Charge transfer with five strictly correlated electrons on 9 sites of a simple cubic lattice

A finite lattice model has five electrons, at most one per site. The sites are A (1,1,0), B (2,1,0), C (0,0,1), D (1,0,1), E (2,0,1), F (1,1,1), G (2,1,1), H (3,1,1), J (1,0,2). The softened Coulomb pair energy 300/√(r² + 4) is rounded to w = 134, 122, 113, 106, 100, 95, 80 at squared distances r² = 1, 2, 3, 4, 5, 6, 10. For 0 ≤ x ≤ 0.9 the mean occupations are ρ = A 0.8, B 0.5, C 0.3, D 1 − x, E 0.5, F 0.5, G 0.8, H 0.1 + x, J 0.5. A plan is a mixture of configurations (lists of occupied sites) with these means, and V(x) is the least mean repulsion of any plan.

The pair energies are
    B   C   D   E   F   G   H   J
A 134 113 122 113 134 122 100 100
B      95 113 122 122 134 122  95
C         134 106 122 100  80 122
D             134 134 122 100 134
E                 122 134 122 122
F                     134 106 122
G                         134 113
H                              95

Lower bounds. For a potential u on the sites, let c be the least of repulsion minus summed u over the 126 configurations. Averaging over a plan gives V(x) ≥ c + Σ u_i ρ_i(x), a line of slope u_H − u_D. Each u below is optimal at the stated x, and a configuration that attains c is in brackets.
1. At x = 0, u = (62, 54, 25, 97, 81, 96, 84, 0, 41) has c = 1189 − 338 = 851 (ABDGJ) and Σuρ = 357.3 − 97x, so V ≥ 1208.3 − 97x.
2. At x = 0.9, u = (72, 86, 0, 78, 92, 97, 116, 52, 31) has c = 1189 − 397 = 792 (ABEGJ) and Σuρ = 386.6 − 26x, so V ≥ 1178.6 − 26x.
3. Lines 1 and 2 cross at x ≈ 0.42, where u = (64, 63, 0, 69, 69, 84, 90, 16, 18) has c = 1189 − 304 = 885 (ABDGJ) and Σuρ = 310.8 − 53x, so V ≥ 1195.8 − 53x.
4. Lines 1 and 3 cross at x ≈ 0.28, where u = (56, 47, 18, 89, 73, 89, 84, 0, 33) has c = 1189 − 309 = 880 (ABDGJ) and Σuρ = 327.4 − 89x, so V ≥ 1207.4 − 89x.
5. Lines 2 and 3 cross at x ≈ 0.64, where u = (64, 76, 0, 71, 76, 89, 106, 34, 23) has c = 1189 − 345 = 844 (ABEGJ) and Σuρ = 342.4 − 37x, so V ≥ 1186.4 − 37x.
6. Lines 1 and 4 cross at x ≈ 0.11, where u = (55, 47, 18, 90, 73, 89, 84, 0, 33) has c = 1189 − 309 = 880 (ABDGJ) and Σuρ = 327.6 − 90x, so V ≥ 1207.6 − 90x.
7. Lines 3 and 4 cross at x ≈ 0.32, where u = (62, 53, 0, 69, 67, 82, 88, 6, 16) has c = 1189 − 288 = 901 (ABDGJ) and Σuρ = 298.6 − 63x, so V ≥ 1199.6 − 63x.
8. Lines 3 and 5 cross at x ≈ 0.59, where u = (64, 67, 0, 71, 73, 86, 94, 22, 20) has c = 1115 − 244 = 871 (ABDHJ) and Σuρ = 322.6 − 49x, so V ≥ 1193.6 − 49x.
9. Lines 2 and 5 cross at x ≈ 0.71, where u = (71, 84, 0, 78, 90, 96, 114, 49, 30) has c = 1189 − 389 = 800 (ABEGJ) and Σuρ = 380.9 − 29x, so V ≥ 1180.9 − 29x.
10. Lines 3 and 7 cross at x = 0.38, where u = (64, 57, 0, 69, 69, 84, 90, 10, 18) has c = 1189 − 298 = 891 (ABDGJ) and Σuρ = 307.2 − 59x, so V ≥ 1198.2 − 59x.
11. Lines 5 and 9 cross at x ≈ 0.69, where u = (65, 78, 0, 72, 78, 90, 108, 37, 24) has c = 1189 − 353 = 836 (ABEGJ) and Σuρ = 349.1 − 35x, so V ≥ 1185.1 − 35x.
12. Lines 2 and 9 cross at x ≈ 0.77, where u = (73, 86, 0, 79, 92, 97, 116, 52, 31) has c = 1189 − 398 = 791 (ABEGJ) and Σuρ = 388.4 − 27x, so V ≥ 1179.4 − 27x.

Upper bounds. At both ends, and wherever the highest line changes, a plan attains it:
x = 0: 0.3 ABDGJ + 0.2 ACDEG + 0.2 ADEFG + 0.1 ADFHJ + 0.1 BCDEF + 0.1 BDFGJ costs 0.3·1189 + 0.2·1200 + 0.2·1271 + 0.1·1147 + 0.1·1204 + 0.1·1223 = 1208.3.
Lines 1 and 6, x = 0.7/7 = 0.1: 0.3 ABDGJ + 0.2 ACDEG + 0.1 ADEFG + 0.1 ADEFH + 0.1 ADFHJ + 0.1 BCEFG + 0.1 BDFGJ costs 0.3·1189 + 0.2·1200 + 0.1·1271 + 0.1·1187 + 0.1·1147 + 0.1·1191 + 0.1·1223 = 1198.6.
Lines 6 and 4, x = 0.2: 0.3 ABDGJ + 0.2 BCEFG + 0.1 ACDEG + 0.1 ADEFG + 0.1 ADEFH + 0.1 ADFHJ + 0.1 ADGHJ costs 0.3·1189 + 0.2·1191 + 0.1·1200 + 0.1·1271 + 0.1·1187 + 0.1·1147 + 0.1·1142 = 1189.6.
Lines 4 and 7, x = 7.8/26 = 0.3: 0.3 ABDGJ + 0.2 ADEFH + 0.2 ADGHJ + 0.2 BCEFG + 0.1 ACEFG costs 0.3·1189 + 0.2·1187 + 0.2·1142 + 0.2·1191 + 0.1·1200 = 1180.7.
Lines 7 and 10, x = 1.4/4 = 0.35: 0.3 ABDGJ + 0.2 BCEFG + 0.15 ADEFH + 0.15 ADGHJ + 0.05 ACEFH + 0.05 ACEGH + 0.05 ADFGH + 0.05 AEFGJ costs 0.3·1189 + 0.2·1191 + 0.15·1187 + 0.15·1142 + 0.05·1118 + 0.05·1124 + 0.05·1208 + 0.05·1216 = 1177.55.
Lines 10 and 3, x = 2.4/6 = 0.4: 0.3 ABDGJ + 0.2 BCEFG + 0.1 ACEGH + 0.1 ADEFH + 0.1 ADFGH + 0.1 ADGHJ + 0.1 AEFHJ costs 0.3·1189 + 0.2·1191 + 0.1·1124 + 0.1·1187 + 0.1·1208 + 0.1·1142 + 0.1·1136 = 1174.6.
Lines 3 and 8, x = 2.2/4 = 0.55: 0.2 ADFGH + 0.2 BCEFG + 0.15 ABEGJ + 0.15 ADGHJ + 0.1 ABDHJ + 0.1 ACEGH + 0.05 ABFHJ + 0.05 AEFHJ costs 0.2·1208 + 0.2·1191 + 0.15·1189 + 0.15·1142 + 0.1·1115 + 0.1·1124 + 0.05·1130 + 0.05·1136 = 1166.65.
Lines 8 and 5, x = 7.2/12 = 0.6: 0.2 ABEGJ + 0.2 ADFGH + 0.2 ADGHJ + 0.1 ABFHJ + 0.1 ACEGH + 0.1 BCEFG + 0.1 BCEFH costs 0.2·1189 + 0.2·1208 + 0.2·1142 + 0.1·1130 + 0.1·1124 + 0.1·1191 + 0.1·1119 = 1164.2.
Lines 5 and 11, x = 1.3/2 = 0.65: 0.25 ABEGJ + 0.2 ADFGH + 0.15 ADGHJ + 0.15 BCEFH + 0.1 ACEGH + 0.05 ABFHJ + 0.05 AFGHJ + 0.05 BCFGH costs 0.25·1189 + 0.2·1208 + 0.15·1142 + 0.15·1119 + 0.1·1124 + 0.05·1130 + 0.05·1160 + 0.05·1149 = 1162.35.
Lines 11 and 9, x = 4.2/6 = 0.7: 0.2 ABEGJ + 0.2 ACEGH + 0.1 ABFHJ + 0.1 ADFGH + 0.1 ADGHJ + 0.1 AFGHJ + 0.1 BCEFH + 0.1 BDFGH costs 0.2·1189 + 0.2·1124 + 0.1·1130 + 0.1·1208 + 0.1·1142 + 0.1·1160 + 0.1·1119 + 0.1·1221 = 1160.6.
Lines 9 and 12, x = 1.5/2 = 0.75: 0.3 ACEGH + 0.2 BDFGH + 0.15 ABEGJ + 0.15 ABFHJ + 0.1 AFGHJ + 0.05 ADGHJ + 0.05 AEFHJ costs 0.3·1124 + 0.2·1221 + 0.15·1189 + 0.15·1130 + 0.1·1160 + 0.05·1142 + 0.05·1136 = 1159.15.
Lines 12 and 2, x = 0.8: 0.3 ACEGH + 0.2 BDFGH + 0.1 ABEGJ + 0.1 ABFHJ + 0.1 ABGHJ + 0.1 AEFHJ + 0.1 AFGHJ costs 0.3·1124 + 0.2·1221 + 0.1·1189 + 0.1·1130 + 0.1·1149 + 0.1·1136 + 0.1·1160 = 1157.8.
x = 0.9: 0.3 ABGHJ + 0.2 ACEGH + 0.1 AEFGH + 0.1 AEFHJ + 0.1 AFGHJ + 0.1 BCEFH + 0.1 BDFGH costs 0.3·1149 + 0.2·1124 + 0.1·1221 + 0.1·1136 + 0.1·1160 + 0.1·1119 + 0.1·1221 = 1155.2.
Mixing neighbouring plans attains it in between, so V is exact throughout. Its greatest sag below its end-to-end chord is 10.1, and relative to that the largest gap was 58% with 2 lines, 14% with 3, 7.8% with 4, 5.7% with 5 or 6, 1.7% with 7 or 8, 1.2% with 9, 0.74% with 10 and 0.33% with 11.

At a kink two potentials are optimal, so their difference stops a combination of counts n from fluctuating:
x | slope | in every optimal plan
0.1 | −97 → −90 | 7n(GH) − n(EJ) = 6
0.2 | −90 → −89 | n(A) − n(D) = 0
0.3 | −89 → −63 | 26n(D) + 24n(C) + 23n(J) + 13n(F) + 12n(E) + 2n(G) = 51, and also n(CD) = 1
0.35 | −63 → −59 | n(BH) − n(CD) = 0
0.4 | −59 → −53 | n(BH) = 1
0.55 | −53 → −49 | 2n(H) + n(BEG) − n(AC) = 2
0.6 | −49 → −37 | 4n(GH) + 3n(B) + n(EFJ) = 9, and also n(BGH) = 2
0.65 | −37 → −35 | 2n(H) + n(BEG) − n(C) = 3
0.7 | −35 → −29 | n(EH) − n(C) = 1
0.75 | −29 → −27 | n(H) − n(DFJ) − 2n(C) = −1
0.8 | −27 → −26 | n(AD) = 1
For any bias b between −89 and −63, V(x) − bx is least at x = 0.3.